A rational local energy for a sextic potential in two dimensions

(a) A particle in two dimensions has H = −∇² + V with V = r⁶ − r⁴/4 − r²/2 (ħ²/2m = 1). E₀ is its lowest energy. Bound E₀ by Barta's inequality, with a polynomial factor in the positive function, and by a trial state.
(b) As in (a), with V = r⁶ − 2r⁴ − r²/2.

Bounds are rounded outwards (lower ones down, upper ones up). Gaps and percentages come from the rounded numbers as printed.

(a) The ground state has no node, so work among radial states. Here ∇²ψ = ψ″ + ψ′/r, with weight r.

If ψ > 0 and U = Hψ/ψ, the energy of any gψ is ∫ψ²(g′² + Ug²) with the same weight, so E₀ ≥ inf U.

Take ψ = φ = e^(−r²/2). Then
  ψ′/φ = −r
  ∇²ψ/φ = r² − 2
  U = r⁶ − r⁴/4 − 3r²/2 + 2
  U − 9/8 = r⁶ − r⁴/4 − 3r²/2 + 7/8 = (r² − 4/5)²(r² + 27/20) + r²/50 + 11/1000 ≥ 0
so E₀ ≥ 9/8 = 1.125.

Take ψ = (1 + 5r²/8)φ with φ = e^(−17r²/16). Then
  ψ′/φ = −85r³/64 − 7r/8
  ∇²ψ/φ = 1445r⁴/512 − 221r²/64 − 7/4
  U = (5r⁸/8 + 27r⁶/32 − 1733r⁴/512 + 189r²/64 + 7/4)/(1 + 5r²/8)
  (5r² + 8)(U − 5/3) = 5r⁸ + 27r⁶/4 − 1733r⁴/64 + 367r²/24 + 2/3 = (r² − 1)²(5r⁴ + 133r²/8 + 2/3) + r⁶/8 + 97r⁴/192 ≥ 0
so E₀ ≥ 5/3 > 1.666.

Take ψ = (1 + 11r²/10 + 7r⁴/10)φ with φ = e^(−101r²/60). Then
  ψ′/φ = −707r⁵/300 − 271r³/300 − 7r/6
  ∇²ψ/φ = 71407r⁶/9000 − 99889r⁴/9000 + 283r²/900 − 7/3
  U = (7r¹⁰/10 + 37r⁸/40 − 8504r⁶/1125 + 92689r⁴/9000 − 733r²/900 + 7/3)/(1 + 11r²/10 + 7r⁴/10)
  (7r⁴ + 11r² + 10)(U − 2) = 7r¹⁰ + 37r⁸/4 − 17008r⁶/225 + 80089r⁴/900 − 2713r²/90 + 10/3 = (r² − 4/3)²[(r² − 1/4)²(7r² + 30) + 4113r⁴/3200 + 67r²/160] + 1261r⁸/9600 + 1457r⁶/7200 ≥ 0
so E₀ ≥ 2.

Upper bound. The mean energy of any trial state is at least E₀. The state ψ = e^(−ar²/2) has ⟨rⁿ⁺²⟩/⟨rⁿ⟩ = (n + 2)/(2a), and kinetic energy a. So ⟨H⟩ = a + 6/a³ − 1/(2a²) − 1/(2a), which has a minimum near a = 1.94, and a = 2 gives E₀ ≤ 2 + 3/4 − 1/8 − 1/4 = 19/8 = 2.375.

A more flexible state does better. Take ψ = (1 + 3r²/2)φ with φ = e^(−3r²/2), so that ψ′/φ = −9r³/2. Averaging over the normalized φ², ⟨rⁿ⁺²⟩/⟨rⁿ⟩ = (n + 2)/6, so ⟨r²⟩ = 1/3, ⟨r⁴⟩ = 2/9, ⟨r⁶⟩ = 2/9, ⟨r⁸⟩ = 8/27 and ⟨r¹⁰⟩ = 40/81. Then
  norm = ⟨9r⁴/4 + 3r² + 1⟩ = 1/2 + 1 + 1 = 5/2
  kinetic = ⟨81r⁶/4⟩ = 9/2
  potential = ⟨9r¹⁰/4 + 39r⁸/16 − 7r⁶/8 − 7r⁴/4 − r²/2⟩ = 10/9 + 13/18 − 7/36 − 7/18 − 1/6 = 13/12
and E₀ ≤ (9/2 + 13/12)/(5/2) = 67/30 < 2.234.

So 2.000 ≤ E₀ ≤ 2.234, a gap of 9.8% of the zero-point energy (2.38). Numerically (uncertified) E₀ ≈ 2.1940. On the same scale the lower bounds 1.125, 1.666 and 2.000 miss it by 45%, 22% and 8.2%, and the upper bounds 2.375 and 2.234 by 7.6% and 1.7%.

(b) Take ψ = φ = e^(−r²/2). Then
  ψ′/φ = −r
  ∇²ψ/φ = r² − 2
  U = r⁶ − 2r⁴ − 3r²/2 + 2
  U + 8/5 = r⁶ − 2r⁴ − 3r²/2 + 18/5 = r²(r² − 3/2)² + (r² − 15/8)² + 27/320 ≥ 0
so E₀ ≥ −8/5 = −1.6.

Take ψ = (1 + 2r²/3)φ with φ = e^(−2r²/3). Then
  ψ′/φ = −8r³/9
  ∇²ψ/φ = 32r⁴/27 − 32r²/9
  U = (2r⁸/3 − r⁶/3 − 95r⁴/27 + 55r²/18)/(1 + 2r²/3)
  (2r² + 3)(U + 5/8) = 2r⁸ − r⁶ − 95r⁴/9 + 125r²/12 + 15/8 = r²(r² − 19/12)²(2r² + 16/3) + (95/72)(r² − 319/285)² + 1708/7695 ≥ 0
so E₀ ≥ −5/8 > −0.63.

Take ψ = (1 + r² + 4r⁴/5)φ with φ = e^(−6r²/5). Then
  ψ′/φ = −48r⁵/25 + 4r³/5 − 2r/5
  ∇²ψ/φ = 576r⁶/125 − 336r⁴/25 + 104r²/25 − 4/5
  U = (4r¹⁰/5 − 3r⁸/5 − 751r⁶/125 + 547r⁴/50 − 233r²/50 + 4/5)/(1 + r² + 4r⁴/5)
  (4r⁴ + 5r² + 5)(U − 3/20) = 4r¹⁰ − 3r⁸ − 751r⁶/25 + 541r⁴/10 − 481r²/20 + 13/4 = (r² − 5/3)²[4r²(r² − 1/3)² + 13(r² − 3/10)² + 457r²/4500] + 821r⁶/1500 + 5r⁴/108 ≥ 0
so E₀ ≥ 3/20 = 0.15.

Upper bound. The state ψ = e^(−ar²/2) has ⟨rⁿ⁺²⟩/⟨rⁿ⟩ = (n + 2)/(2a), and kinetic energy a. So ⟨H⟩ = a + 6/a³ − 4/a² − 1/(2a), which has a minimum near a = 1.49, and a = 3/2 gives E₀ ≤ 3/2 + 16/9 − 16/9 − 1/3 = 7/6 < 1.17.

A more flexible state does better. Take ψ = (1 + 2r²)φ with φ = e^(−5r²/4), so that ψ′/φ = 3r/2 − 5r³. Averaging over the normalized φ², ⟨rⁿ⁺²⟩/⟨rⁿ⟩ = (n + 2)/5, so ⟨r²⟩ = 2/5, ⟨r⁴⟩ = 8/25, ⟨r⁶⟩ = 48/125, ⟨r⁸⟩ = 384/625 and ⟨r¹⁰⟩ = 768/625. Then
  norm = ⟨4r⁴ + 4r² + 1⟩ = 32/25 + 8/5 + 1 = 97/25
  kinetic = ⟨25r⁶ − 15r⁴ + 9r²/4⟩ = 48/5 − 24/5 + 9/10 = 57/10
  potential = ⟨4r¹⁰ − 4r⁸ − 9r⁶ − 4r⁴ − r²/2⟩ = 3072/625 − 1536/625 − 432/125 − 32/25 − 1/5 = −1549/625
and E₀ ≤ (57/10 − 1549/625)/(97/25) = 4027/4850 < 0.84.

So 0.15 ≤ E₀ ≤ 0.84, a gap of 27% of the zero-point energy (2.59). Numerically (uncertified) E₀ ≈ 0.705. On the same scale the lower bounds −1.60, −0.63 and 0.15 miss it by 89%, 52% and 21%, and the upper bounds 1.17 and 0.84 by 18% and 5.2%.